Does a stack of four dielectric layers reflect at every angle up to 45°?

An infinite stack of period 1 has thicknesses d = 0.1, 0.1, 0.2 and 0.6 and permittivities ε = 5, 2, 5 and 16. Let ν be the period over the vacuum wavelength, and λ = (2πν)². Light that has angle θ in vacuum obeys −(p u′)′ = λ w u, with p = 1 and w = ε − sin²θ for TE waves, or p = 1/ε and w = 1 − sin²θ/ε for TM waves. The first gap runs from ν₁ to ν₂. Is any frequency in it for both polarizations and all θ ≤ 45°?

Bounds are rounded outwards (lower ones down, upper ones up). Percentages come from the printed numbers.

As θ grows w falls, so by min–max every edge rises, and only ν₂ at 0° and ν₁ at 45° matter. At 0° the two polarizations have the same bands, so start there with TE. The edges are the two lowest antiperiodic eigenvalues λⱼ = 1/xⱼ, and by Hadamard's theorem the period's transfer matrix has (2 + tr T)/4 = Π(1 − λxⱼ). A layer with r = d/p, m = wd and φ² = λrm multiplies (u, pu′) by [[cos φ, r sin φ/φ], [−λm sin φ/φ, cos φ]]. The running product T is a power series with exact rational coefficients, shown here cut short and rounded:

through layer | r | m | T₁₁ | T₁₂ | T₂₁ | T₂₂
1 | 0.1 | 0.5 | 1 − 0.025λ + 0.00010417λ² | 0.1 − 0.00083333λ | −0.5λ + 0.0041667λ² | 1 − 0.025λ + 0.00010417λ²
2 | 0.1 | 0.2 | 1 − 0.085λ + 0.00095417λ² | 0.2 − 0.0046667λ | −0.7λ + 0.014833λ² | 1 − 0.055λ + 0.00060417λ²
3 | 0.2 | 1 | 1 − 0.325λ + 0.018754λ² | 0.4 − 0.042333λ | −1.7λ + 0.20317λ² | 1 − 0.355λ + 0.019104λ²
4 | 0.6 | 9.6 | 1 − 4.225λ + 3.4383λ² | 1 − 1.9833λ | −11.3λ + 17.435λ² | 1 − 7.075λ + 6.5167λ²

The full, unrounded product has
(2 + tr T)/4 ≈ 1 − 2.825 λ + 2.488740 λ² − 0.8622561 λ³ + 0.1592958 λ⁴ − 0.01828720 λ⁵ + …

The xⱼ are the Green's operator's eigenvalues, all positive, and Newton's identities give its traces sₙ = Σ xⱼⁿ:
s₁ = Σr Σm/4 = 1×11.3/4 = 2.825
s₂ ≈ 2.825 s₁ − 2.488740 × 2 ≈ 3.003145
s₃ ≈ 2.825 s₂ − 2.488740 s₁ + 0.8622561 × 3 ≈ 4.039962
s₄ ≈ 2.825 s₃ − 2.488740 s₂ + 0.8622561 s₁ − 0.1592958 × 4 ≈ 5.737536
s₅ ≈ 2.825 s₄ − 2.488740 s₃ + 0.8622561 s₂ − 0.1592958 s₁ + 0.01828720 × 5 ≈ 8.385030

Since x₁ ≤ s₁, ν₁ ≥ 0.0946 (Lyapunov, Krein). The ratio sₙ/sₙ₋₁ bounds x₁ from below, being a weighted mean of the xⱼ. Likewise the roots of (s₃ − xs₂)(s₅ − xs₄) = (s₄ − xs₃)² are Ritz values, and bound x₁ and x₂ from below. From these s₂ to s₅, x² − 2.20159x + 1.05116 ≈ 0, so x₁ ≥ 1.5015 and x₂ ≥ 0.700. Each leaves less of s₅ for the other: x₁⁵ + x₂⁵ ≤ s₅, with x₂ ≤ x₁, gives x₁ ≤ 1.5239 and x₂ ≤ 0.945. The exact traces confirm all four. Without rounding, in terms of ν = 1/(2π√x), and ending at other traces, against a true gap of about 0.046564 (uncertified, from the roots of 2 + tr T):

last trace | ν₁ | ν₂ | share of the gap proved
1 | ≥ 0.0946 | ≥ 0.133 | none
2 | [0.120, 0.155] | ≥ 0.143 | none
3 | [0.126, 0.138] | ≥ 0.147 | 19.3%
4 | [0.1279, 0.1327] | [0.151, 0.310] | 39.3%
5 | [0.12892, 0.12989] | [0.163, 0.191] | 71.1%
6 | [0.129216, 0.129306] | [0.1730, 0.1777] | 93.8%
7 | [0.1292464, 0.1292536] | [0.17536, 0.17608] | 99.0%
8 | [0.1292488, 0.1292495] | [0.17574, 0.17586] | 99.8%
9 | [0.1292490, 0.1292491] | [0.175803, 0.175820] | 99.98%

For TM at 45°:

through layer | r | m | T₁₁ | T₁₂ | T₂₁ | T₂₂
1 | 0.5 | 0.09 | 1 − 0.0225λ + 8.4375×10⁻⁵λ² | 0.5 − 0.00375λ | −0.09λ + 0.000675λ² | 1 − 0.0225λ + 8.4375×10⁻⁵λ²
2 | 0.2 | 0.075 | 1 − 0.048λ + 0.0004425λ² | 0.7 − 0.0125λ | −0.165λ + 0.003225λ² | 1 − 0.0675λ + 0.0006375λ²
3 | 1 | 0.18 | 1 − 0.303λ + 0.0142875λ² | 1.7 − 0.173λ | −0.345λ + 0.032115λ² | 1 − 0.2835λ + 0.0140925λ²
4 | 9.6 | 0.58125 | 1 − 6.405λ + 5.5455λ² | 11.3 − 16.566λ | −0.92625λ + 1.7113λ² | 1 − 4.0616λ + 3.1219λ²

The full, unrounded product has
(2 + tr T)/4 ≈ 1 − 2.61665625 λ + 2.166848 λ² − 0.7077492 λ³ + 0.1233482 λ⁴ − 0.01336110 λ⁵ + …

s₁ = Σr Σm/4 = 11.3×0.92625/4 = 2.61665625
s₂ ≈ 2.61665625 s₁ − 2.166848 × 2 ≈ 2.513194
s₃ ≈ 2.61665625 s₂ − 2.166848 s₁ + 0.7077492 × 3 ≈ 3.029516
s₄ ≈ 2.61665625 s₃ − 2.166848 s₂ + 0.7077492 s₁ − 0.1233482 × 4 ≈ 3.840036
s₅ ≈ 2.61665625 s₄ − 2.166848 s₃ + 0.7077492 s₂ − 0.1233482 s₁ + 0.01336110 × 5 ≈ 5.006310

From these s₂ to s₅, x² − 2.00592x + 0.890081 ≈ 0, so x₁ ≥ 1.3433 and x₂ ≥ 0.662. Then x₁ ≤ 1.3730 and x₂ ≤ 0.913. The exact traces confirm all four. Without rounding, in terms of ν = 1/(2π√x), and ending at other traces, against a true gap of about 0.04241:

last trace | ν₁ | ν₂ | share of the gap proved
1 | ≥ 0.0983 | ≥ 0.139 | none
2 | [0.126, 0.163] | ≥ 0.150 | none
3 | [0.132, 0.145] | ≥ 0.152 | 16.5%
4 | [0.1345, 0.1406] | [0.156, 0.333] | 36.3%
5 | [0.1358, 0.1374] | [0.166, 0.196] | 67.4%
6 | [0.13629, 0.13646] | [0.1758, 0.1809] | 92.8%
7 | [0.136350, 0.136364] | [0.17830, 0.17906] | 98.9%
8 | [0.1363545, 0.1363557] | [0.17870, 0.17881] | 99.8%
9 | [0.1363549, 0.1363551] | [0.178757, 0.178773] | 99.98%

So ν₁ at 45° lies in [0.1363549, 0.1363551] for TM, and nine traces likewise put it in [0.13145, 0.13146] for TE, against [0.175803, 0.175820] for ν₂ at 0°. Hence 0.1363551 < ν < 0.175803 is in the gap throughout, which is 85% of the gap proved at 0°.